Branching on symmetry in a 2-RDM bound: 6 electrons in 6 orbitals of the cation [CH2+]C=NC

The cation C₃H₆N⁺ (SMILES [CH2+]C=NC, with its heavy atoms numbered from the left). Bond lengths in Å: C1–C2 1.37; C2–N 1.32; N–C4 1.35. We keep 6 electrons in 6 atom-centred combinations of RHF/6-31G orbitals, and freeze the other 24. They are 1 = sp(N→C4), 2 = sp(C4→N), 3 = sp(N), 4 = p(C1), 5 = p(C2), 6 = p(N).

H = Σ h_pq E_pq + ½ Σ (pq|rs)(E_pq E_rs − δ_qr E_ps), where E_pq = a_p†a_q + b_p†b_q, and a and b annihilate up and down electrons. Our bounds are for this finite model, defined by these rounded integrals, with h_pq = h_qp, (pq|rs) = (qp|rs) = (rs|pq) and all others zero. All energies are in millihartree.
h11 = −3627, h22 = −2459, h33 = −3341, h44 = −1613, h55 = −2180, h66 = −3233, h12 = −583, h13 = −121, h23 = −87, h45 = −129, h46 = 3, h56 = −104
(11|11) = 992, (11|22) = 547, (11|33) = 666, (11|44) = 205, (11|55) = 328, (11|66) = 727, (22|22) = 781, (22|33) = 379, (22|44) = 160, (22|55) = 243, (22|66) = 425, (33|33) = 775, (33|44) = 221, (33|55) = 313, (33|66) = 641, (44|44) = 618, (44|55) = 321, (44|66) = 214, (55|55) = 621, (55|66) = 338, (66|66) = 717
(12|12) = 16, (13|13) = 54, (15|15) = 1, (16|16) = 78, (23|23) = 10, (24|24) = 1, (25|25) = 1, (26|26) = 3, (35|35) = 2, (36|36) = 68, (45|45) = 5, (56|56) = 4
(11|12) = 17, (11|13) = 27, (11|23) = −2, (11|45) = −2, (11|46) = −1, (11|56) = −20, (22|12) = 27, (22|13) = 16, (22|23) = −43, (22|45) = 1, (22|46) = −8, (22|56) = −11, (33|12) = −8, (33|13) = 29, (33|23) = 30, (33|45) = −1, (33|46) = 2, (33|56) = −14, (44|12) = −1, (44|13) = −12, (44|23) = 7, (44|45) = −11, (44|46) = 5, (44|56) = −1, (55|12) = 2, (55|13) = −21, (55|23) = 4, (55|45) = −12, (55|46) = 3, (55|56) = −5, (66|12) = −3, (66|13) = 16, (66|23) = 13, (66|45) = −2, (66|56) = −14
(12|13) = 3, (12|23) = −4, (12|56) = 1, (13|23) = −2, (13|45) = 1, (13|56) = −4, (14|16) = 1, (15|16) = −6, (15|36) = −4, (16|24) = 2, (16|25) = 3, (16|26) = 1, (16|35) = −4, (16|36) = 36, (23|46) = 1, (24|25) = 1, (24|36) = 1, (25|36) = 1, (26|36) = 5, (34|36) = 1, (35|36) = −4

We want a narrow window on the energy E of the lowest singlet. Does symmetry help more than further positivity conditions? The variational 2-RDM (two-electron reduced density matrix) lower bound, or bootstrap, is a semidefinite program. Its unknowns are the one- and two-body moments (expectation values), and it minimizes ⟨H⟩ under conditions that the true state meets. The moments that it finds, the minimizer, need not be those of any state. They can be taken real, and averaged over spin rotations and the changes of orbitals' signs that leave H unchanged. We start with the sum rules ⟨N⟩ = 6, ⟨E_pq N⟩ = 6⟨E_pq⟩ and ⟨S²⟩ = 0, and with ⟨O†O⟩ ≥ 0 for every O that removes two electrons (the P condition), adds two (Q) or moves one (G). Our plan from the start is to branch on a symmetry. In the first step we compare that with some cheap conditions, and then we set a target for the gap. At each later step we try further conditions, going on to larger ones, up to a limit, if none gains much. We shortlist them by their results, and from that list keep the cheapest that meets the target, or else the cheapest that gains at least three quarters as much as the best.

For orbital 1, say, α1 = a1†a1, β1 = b1†b1, α1′ = 1 − α1, n1 = E11, m1 = 2 − n1, q1 = n1 − 1, S1 is its spin, and z1 and s1 project on zero and single occupation. A configuration lists the number of electrons in each orbital. The upper bound comes from a trial state, here the lowest singlet eigenvector, at −12306.609. Its main configurations, with their weights rounded down, are 112011 19.7%, 112110 11.9%, 112020 10.9%, 202011 10.1%, 112101 9.3%, 202110 8.2%. Numbers are computed in floating point unless they are called proved. Proved bounds are rounded outwards. Unproved energies and gains can be off by 1 in their last digit, as we round them so that they add up. Working uses the printed numbers, an expectation value given without working uses the unrounded moments, and a 0 may be a small number rounded.

Step 1. P, Q and G give −12313.345, which leaves a gap of 6.736. We show a few of the moments, rounded, in units of 10⁻⁴. We mostly pick ones that differ a lot from the trial state's, or that a test below depends on.
moment | meaning | trial state | minimizer
m3 | holes in sp(N) | 113 | 344
q4q6 | excess electrons in p(C1) times excess electrons in p(N) | 1578 | 1702
S1·S6 | spin correlation of sp(N→C4) and p(N) | 102 | 170
S3·S4 | spin correlation of sp(N) and p(C1) | −1 | −97
S4·S5 | spin correlation of p(C1) and p(C2) | −1719 | −1818
E13 | an electron from sp(N) to sp(N→C4) | −85 | −62
E63² | a pair from sp(N) to p(N) | −942 | −1200
Against the trial state, the minimizer changes the terms of H that move no electrons by −7.79. Among the others, it saves most on moving an electron from sp(N) to sp(N→C4) (−1.78), then a pair from sp(N) to p(N) (−1.75), then a pair from sp(N→C4) to p(N) (−0.95).

To find the numbered tests, we scan thousands of simple inequalities at the minimizer, and pick a few that it breaks, favouring short ones with a large estimated gain.

Erdahl's T2 condition is ⟨O†O + OO†⟩ ≥ 0 for any sum O of products of a creator followed by two annihilators. The three-body terms cancel.
(1) This tests the amplitude for moving an electron from p(C2) to p(N) with the T2 operators u = b6†a4a5 and v = b6†a4a6, writing (u,v) for ⟨u†v + vu†⟩.
(u,u) = ⟨α4α5β6′ + α4′α5′β6⟩ = ⟨¼ + ¼ q4q5 − ¼ q4q6 − ¼ q5q6 + ⅓ S4·S5 + ⅓ S4·S6 + ⅓ S5·S6⟩ = 2500 + ¼(−1918) − ¼(1702) − ¼(−2206) + ⅓(−1818) + ⅓(−1219) + ⅓(−2670) ≈ 244
(v,v) = ⟨α4α6β6′ + α4′α6′β6⟩ = ⟨½ s6 + ⅔ S4·S6⟩ = ½(5187) + ⅔(−1219) ≈ 1781
(u,v) = ⟨a6†a5α4 − a6†a5β6⟩ = ⟨⅙ E65 − ½ E65n6 + ⅙ E65q4 − ⅙ E45E64⟩ = ⅙(7125) − ½(1465) + ⅙(−5178) − ⅙(1981) ≈ −738
For O = 5u + 2v, (O,O) = 25(244) + 4(1781) + 20(−738) = −1536, which is impossible. The trial state gives 130.

T1 is like T2, but for products of three annihilators. Braces limit O to some orbitals. Three sets in braces give the orbitals for each of O's three factors. Doublet or quartet limits O to that spin. We can ask that a few orbitals have a positive reduced density matrix, with only the electron numbers and spins that the other orbitals can complete. Its higher moments are new unknowns, shared with any other condition on those orbitals.
A condition's cost is its number of Lagrange multipliers: one for an equation or inequality, and r(r + 1)/2 for each spin block with r rows, which makes 2034 for P, Q and G. Its least eigenvalue is that of its matrix at the current minimizer, in the moments' units, with a row for each distinct product of operators. Its gain is the rise in the bound when we add it and solve again. A density matrix has a row for each allowed state. Higher moments are chosen to make the least eigenvalue as large as possible, even where kept conditions share them.
To search for good orbitals for a type of condition, we estimate the gains of many choices, solve with up to three of the most promising, and list the best. Other candidates may just take the orbitals of a numbered test. In all we solve with 8 conditions, and list 4.
condition | cost | least eigenvalue | gain
quartet T1 on {3,4,5,6} | 10 | −7.8 | 0.219
density matrix of {4,6} | 15 | −15 | 0.355
quartet T2 on {6}†{3,5,6}{4,5,6} | 21 | −55 | 0.691
(1) for every choice of orbitals | 120 | – | 0.649

Now consider symmetry. Every term of H changes the number of electrons in {1,2,3} by an even amount, so an eigenstate can be taken to have a definite parity there, which is that of the number of singly occupied orbitals.
{1,2,3} is even in the trial state, which requires four inequalities. The minimizer does worst on s1 − s2 + s3 ≥ 0, with ⟨s1 − s2 + s3⟩ = 5549 − 5551 + 147 = 145, which passes this test.

We can add the density matrix of such a set with both parities, or branch: solve once with only its even states and once with only its odd ones, and take the lower of the two bounds.
orbitals | both parities | even | odd | gain
{1,2,3} | −12311.614 | −12310.739 | −12177.615 | 2.606
As planned, we branch on {1,2,3}, which gains more than the best of the conditions above, though we put a low cap on their cost. The density matrix with both parities already gives 1.731 of that gain. Adding all of T1 instead would gain 5.503 at a cost of 2695. The odd branch is already above the trial state, so only the even one needs more work, and its gap is 4.130. We set a target of 0.5. From now on, a density matrix keeps only the states that can occur in that branch.

Step 2.
moment | meaning | trial state | minimizer
m3 | holes in sp(N) | 113 | 238
q4q6 | excess electrons in p(C1) times excess electrons in p(N) | 1578 | 1673
S1·S6 | spin correlation of sp(N→C4) and p(N) | 102 | 177
S4·S5 | spin correlation of p(C1) and p(C2) | −1719 | −1823
E63² | a pair from sp(N) to p(N) | −942 | −1237

The negative eigenvalues of the whole T1 matrix, over spin orbitals, add up to −1042 in those units, with most weight on products of the orbitals 126 (9%), 356 (8%), 366 (7%) and 345 (6%). Those of T2 add up to −5008, led by 6†45 (5%), 5†36 (4%), 6†34 (3%) and 5†34 (3%).

(2) This tests the amplitude for moving a pair from p(C2) to p(N) with the T2 operators u = b6†a4a5 and v = b5†a4a6.
(u,u) = ⟨α4α5β6′ + α4′α5′β6⟩ = ⟨¼ + ¼ q4q5 − ¼ q4q6 − ¼ q5q6 + ⅓ S4·S5 + ⅓ S4·S6 + ⅓ S5·S6⟩ = 2500 + ¼(−1873) − ¼(1673) − ¼(−2209) + ⅓(−1823) + ⅓(−1245) + ⅓(−2623) ≈ 269
(v,v) = ⟨α4β5′α6 + α4′β5α6′⟩ = ⟨¼ − ¼ q4q5 + ¼ q4q6 − ¼ q5q6 + ⅓ S4·S5 + ⅓ S4·S6 + ⅓ S5·S6⟩ = 2500 − ¼(−1873) + ¼(1673) − ¼(−2209) + ⅓(−1823) + ⅓(−1245) + ⅓(−2623) ≈ 2042
(u,v) = ⟨−a6†b6†b5a5⟩ = ⟨−½ E65²⟩ = −½(1582) = −791
For O = 5u + 2v, (O,O) = 25(269) + 4(2042) + 20(−791) = −927, which is impossible. The trial state gives 227.

(3) An odd number of electrons in p(C1) leaves a net spin. With Y = q4 and T = S4 + 2 S5 + 2 S6, Y + 2Tz is odd, so its square is at least 1, and averaging over rotations gives 3Y² + 4T² ≥ 3.
⟨Y²⟩ = ⟨1 − s4⟩ = 10000 − 4115 = 5885
⟨T²⟩ = ⟨¾ s4 + 3 s5 + 3 s6 + 4 S4·S5 + 4 S4·S6 + 8 S5·S6⟩ = ¾(4115) + 3(5921) + 3(5147) + 4(−1823) + 4(−1245) + 8(−2623) ≈ 3034
⟨3Y² + 4T² − 3⟩ = 3(5885) + 4(3034) − 30000 = −209, which is impossible. The trial state gives 170.

We solve with 11 conditions, and list 7.
condition | cost | least eigenvalue | gain
quartet T2 on {6}†{4,6}{5,6} | 6 | −44 | 1.110
T1 on {4}{5}{4,5,6} | 11 | −38 | 0.775
quartet T2 on {6}†{3,5,6}{4,5,6} | 21 | −44 | 1.110
T1 on {4,5,6} | 37 | −40 | 0.941
quartet T2 on {4,5,6} | 45 | −50 | 1.295
(3) for every choice of orbitals | 60 | – | 0.073
(2) for every choice of orbitals | 120 | – | 0.539
We keep quartet T2 on {6}†{4,6}{5,6}, and the gap falls to 3.020.

Step 3.
moment | meaning | trial state | minimizer
S1·S2 | spin correlation of sp(N→C4) and sp(C4→N) | −4096 | −4134
S1·S6 | spin correlation of sp(N→C4) and p(N) | 102 | 179
S2·S6 | spin correlation of sp(C4→N) and p(N) | −109 | −180
E13 | an electron from sp(N) to sp(N→C4) | −85 | −91
E61E63 | electrons from sp(N→C4) to p(N) and from sp(N) to p(N) | −116 | −189

The negative eigenvalues of T1 add up to −728, led by 126 (11%), 356 (9%), 345 (8%) and 124 (6%). Those of T2 add up to −3311, led by 5†34 (3%), 6†34 (3%), 5†12 (3%) and 6†56 (2%).

(4) This tests the amplitude for moving an electron from sp(N) to sp(N→C4) with the T2 operators u = b1†a1a2, v = b3†a1a2 and w = b6†a2a6.
(u,u) = ⟨α1β1′α2 + α1′β1α2′⟩ = ⟨½ s1 + ⅔ S1·S2⟩ = 2
(v,v) = ⟨α1α2β3′ + α1′α2′β3⟩ = ⟨¼ − ¼ q1 − ¼ q2 + ¼ q1q2 + ¼ q1m3 + ¼ q2m3 + ⅓ S1·S2 + ⅓ S1·S3 + ⅓ S2·S3⟩ = 5
(w,w) = ⟨α2α6β6′ + α2′α6′β6⟩ = ⟨½ s6 + ⅔ S2·S6⟩ = 2466
(u,v) = ⟨b1†b3 − b1†b3α1 − b1†b3α2⟩ = ⟨⅙ E13 − ½ E13n1 − ⅓ E13q2 − ⅙ E23E12⟩ = −3
(u,w) = ⟨a1†b6†b1a6⟩ = ⟨−⅔ S1·S6⟩ = −119
(v,w) = ⟨a1†b6†b3a6⟩ = ⟨⅙ E13 + ⅙ E13q6 + ⅓ E63E16⟩ = −46
For O = 20u + 9v + w, (O,O) = 400(2) + 81(5) + 2466 + 360(−3) + 40(−119) + 18(−46) = −2997, which is impossible. The trial state gives 1458.

T2′ extends T2 by letting each of its two squares add its own single annihilators, on any of the same orbitals, to O.
We solve with 14 conditions, and list 6.
condition | cost | least eigenvalue | gain
T1 on {1,2,6} | 37 | −11 | 0.154
quartet T2 on {1,2,3,6}†{1,6}{2,6} | 78 | −10 | 0.443
T2 on {1,3,6}†{2}{1,6} | 99 | −5.9 | 0.250
T2 on {4,5,6}†{6}{1,2} | 99 | −21 | 0.325
T2′ on {5,6}†{1}{1,2} | 108 | −9.5 | 0.048
doublet T1 on {1}{1,2,3}{4,5,6} | 120 | −23 | 0.755
We keep doublet T1 on {1}{1,2,3}{4,5,6}, and the gap falls to 2.265.

Step 4.
moment | meaning | trial state | minimizer
m3q6 | holes in sp(N) times excess electrons in p(N) | 101 | 144
q5q6 | excess electrons in p(C2) times excess electrons in p(N) | −2219 | −2252
S2·S5 | spin correlation of sp(C4→N) and p(C2) | 68 | 112
S2·S6 | spin correlation of sp(C4→N) and p(N) | −109 | −156
E63² | a pair from sp(N) to p(N) | −942 | −1039
Against the trial state, the minimizer changes the terms of H that move no electrons by −1.48. Among the others, it saves most on moving a pair from sp(N) to p(N) (−0.66), then an electron from sp(N) to sp(N→C4) (−0.54), then two electrons from sp(N→C4) and sp(N) to p(N) (−0.48).

The negative eigenvalues of T1 add up to −589, led by 356 (12%), 124 (8%), 566 (7%) and 456 (6%). Those of T2 add up to −2920, led by 5†34 (3%), 6†12 (3%), 6†34 (3%) and 4†56 (3%).

(5) An odd number of electrons in sp(N), p(C2) and p(N) leaves a net spin. With Y = m3 − q5 − q6 − 1 and T = S3 − S5 − S6, Y + 2Tz is odd, so 3Y² + 4T² ≥ 3.
⟨Y²⟩ = ⟨3 − m3 + 2 q5 + 2 q6 + 2 z3 − s5 − s6 − 2 m3q5 − 2 m3q6 + 2 q5q6⟩ = 30000 − 160 + 2(−58) + 2(−4056) + 2(76) − 5836 − 5168 − 2(12) − 2(144) + 2(−2252) = 5944
⟨T²⟩ = ⟨¾ s3 + ¾ s5 + ¾ s6 − 2 S3·S5 − 2 S3·S6 + 2 S5·S6⟩ = ¾(7) + ¾(5836) + ¾(5168) − 2(3) − 2(0) + 2(−2627) ≈ 2998
⟨3Y² + 4T² − 3⟩ = 3(5944) + 4(2998) − 30000 = −176, which is impossible. The trial state gives 136.

We solve with 26 conditions, and list 11.
condition | cost | least eigenvalue | gain
quartet T2 on {4,6}†{4,6}{5,6} | 21 | −12 | 0.119
T2 on {4}†{4,5}{4,6} | 34 | −7.4 | 0.068
T1 on {3,5,6} | 37 | −8.7 | 0.089
quartet T2 on {1,2,3,6}†{1,6}{2,6} | 78 | −16 | 0.191
T2 on {4,5,6}†{6}{1,2} | 99 | −14 | 0.105
density matrix of {3,5,6} | 104 | −0.63 | 0.093
T1 on {3,5}{4,6}{3,5,6} | 115 | −21 | 0.230
doublet T1 on {3}{1,2,6}{1,2,5,6} | 120 | −19 | 0.258
T1 on {3,4,5,6} | 220 | −22 | 0.249
density matrix of {2,4,5,6} | 245 | −2.0 | 1.125
quartet T2 on {2,4,5,6} | 300 | −16 | 0.475
We keep the density matrix of {2,4,5,6}, and the gap falls to 1.140.

Step 5.
moment | meaning | trial state | minimizer
S1·S6 | spin correlation of sp(N→C4) and p(N) | 102 | 121
S2·S6 | spin correlation of sp(C4→N) and p(N) | −109 | −129
E13 | an electron from sp(N) to sp(N→C4) | −85 | −77
E62² | a pair from sp(C4→N) to p(N) | −76 | −51
E61E63 | electrons from sp(N→C4) to p(N) and from sp(N) to p(N) | −116 | −180

The negative eigenvalues of T1 add up to −346, led by 123 (10%), 356 (8%), 124 (8%) and 456 (7%). Those of T2 add up to −1631, led by 6†12 (4%), 5†26 (3%), 6†15 (3%) and 5†12 (2%).

(6) This tests the amplitude for moving a pair from sp(N→C4) to sp(C4→N) with the T2 operators u = b6†a1a2, v = b1†a2a6, w = b2†a1a6 and x = b2†a2a6.
(u,u) = ⟨α1α2β6′ + α1′α2′β6⟩ = ⟨¼ + ¼ q1q2 − ¼ q1q6 − ¼ q2q6 + ⅓ S1·S2 + ⅓ S1·S6 + ⅓ S2·S6⟩ = 5
(v,v) = ⟨β1′α2α6 + β1α2′α6′⟩ = ⟨¼ − ¼ q1q2 − ¼ q1q6 + ¼ q2q6 + ⅓ S1·S2 + ⅓ S1·S6 + ⅓ S2·S6⟩ = 2798
(w,w) = ⟨α1β2′α6 + α1′β2α6′⟩ = ⟨¼ − ¼ q1q2 + ¼ q1q6 − ¼ q2q6 + ⅓ S1·S2 + ⅓ S1·S6 + ⅓ S2·S6⟩ = 1705
(x,x) = ⟨α2β2′α6 + α2′β2α6′⟩ = ⟨½ s2 + ⅔ S2·S6⟩ = 2658
(u,v) = ⟨a6†b6†b1a1⟩ = ⟨½ E61²⟩ = −73
(u,w) = ⟨−a6†b6†b2a2⟩ = ⟨−½ E62²⟩ = 26
(u,x) = ⟨a6†b6†b2a1⟩ = ⟨½ E61E62⟩ = −50
(v,w) = ⟨−a2†b2†b1a1⟩ = ⟨−½ E21²⟩ = −2025
(v,x) = ⟨b2†b1 − b2†b1α2 − b2†b1α6⟩ = ⟨⅙ E21 − ½ E21n2 − ⅓ E21q6 − ⅙ E61E26⟩ = 1513
(w,x) = ⟨−a2†a1β2 + a2†a1α6⟩ = ⟨⅙ E21 − ½ E21n2 + ⅙ E21q6 − ⅙ E61E26⟩ = −460
For O = 6u + 3v + 3w − x, (O,O) = 36(5) + 9(2798) + 9(1705) + 2658 + 36(−73) + 36(26) − 12(−50) + 18(−2025) − 6(1513) − 6(−460) = −495, which is impossible. The trial state gives 269.

We solve with 20 conditions, and list 10.
condition | cost | least eigenvalue | gain
T2 on {4,5,6}†{6}{1,2} | 99 | −9.9 | 0.016
(6) for every choice of orbitals | 120 | – | 0.045
T1 on {1,3,5,6} | 220 | −3.9 | 0.012
quartet T2 on {2,4,5,6} | 300 | 0.06 | 0.000
quartet T2 on {1,2,3,6} | 300 | −13 | 0.252
quartet T2 on {1,2,3,4,6}†{2,6}{1,3,6} | 325 | −13 | 0.254
T1 on {3,6}{2,3,6}{1,2,5,6} | 328 | −7.5 | 0.100
T2′ on {1,2}†{1,2}{5,6} | 336 | −5.5 | 0.016
quartet T2 on {1,2,3,4,5,6}†{1,3,6}{2,3,6} | 666 | −15 | 0.473
T1 on {2,3,5}{1,2,5,6}{1,3,5,6} | 796 | −13 | 0.288
The last addition has cut the gain of quartet T2 on {2,4,5,6} from 0.475 to 0.000. We keep quartet T2 on {1,2,3,4,5,6}†{1,3,6}{2,3,6}, and the gap falls to 0.667.

Step 6.
moment | meaning | trial state | minimizer
S1·S4 | spin correlation of sp(N→C4) and p(C1) | −37 | −53
S2·S4 | spin correlation of sp(C4→N) and p(C1) | 35 | 51
S2·S6 | spin correlation of sp(C4→N) and p(N) | −109 | −124
E13 | an electron from sp(N) to sp(N→C4) | −85 | −78
E61E63 | electrons from sp(N→C4) to p(N) and from sp(N) to p(N) | −116 | −150

The negative eigenvalues of T1 add up to −124, led by 345 (10%), 126 (9%), 556 (6%) and 346 (6%). Those of T2 add up to −608, led by 5†34 (5%), 6†34 (3%), 3†13 (3%) and 5†36 (3%).

We solve with 26 conditions, and list 10.
condition | cost | least eigenvalue | gain
T1 on {2,3}{5,6}{1,2,3} | 157 | −2.3 | 0.026
T2 on {1,2,3}†{6}{1,2,3} | 216 | −2.8 | 0.038
T1 on {1,2,3,6} | 220 | −0.89 | 0.006
T2′ on {1,2,3}†{6}{1,2,3} | 396 | −2.8 | 0.039
doublet T1 on {1,2,3}{1,2,5,6}{1,3,5,6} | 741 | −3.7 | 0.086
T1 on {2,3,5}{1,2,5,6}{1,3,5,6} | 796 | −3.7 | 0.098
T1 on {1,2,3,5,6} | 875 | −3.7 | 0.108
density matrices of {1,2,3,6} and {1,3,4,6} | 953 | −1.2 | 0.464
T2 on {1,2,3,4}†{3,6}{1,2,3,6} | 1386 | −3.3 | 0.054
T2′ on {2,3,6}†{1,6}{1,2,4,5,6} | 2061 | −5.4 | 0.171
We keep the density matrices of {1,2,3,6} and {1,3,4,6}, and the gap falls to 0.203.

That meets the target. Without branching, the same additions and the density matrix of {1,2,3} with both parities would leave 0.227. For comparison, the even branch would leave 0.985 with all of T1 at a cost of 2695, or 0.037 with all of T2′ at a cost of 30201.

For the conditions that we kept, the Lagrange multipliers write H as a constant plus terms with nonnegative expectation values (a sum-of-squares certificate, too long to print). Rounding them and the trial state, checking in exact arithmetic and rounding the result outwards proves that the odd branch is at least −12177.615, and that −12306.813 ≤ E ≤ −12306.608.
Evaluating the certificate in the trial state shows where the remaining gap is, rounded so as to add up: 0.027 in P, 0.016 in Q, 0.095 in G, 0.021 in the density matrix of {2,4,5,6}, 0.024 in quartet T2 on {1,2,3,4,5,6}†{1,3,6}{2,3,6} and 0.020 in the density matrices of {1,2,3,6} and {1,3,4,6}. The other conditions have under 0.001 each.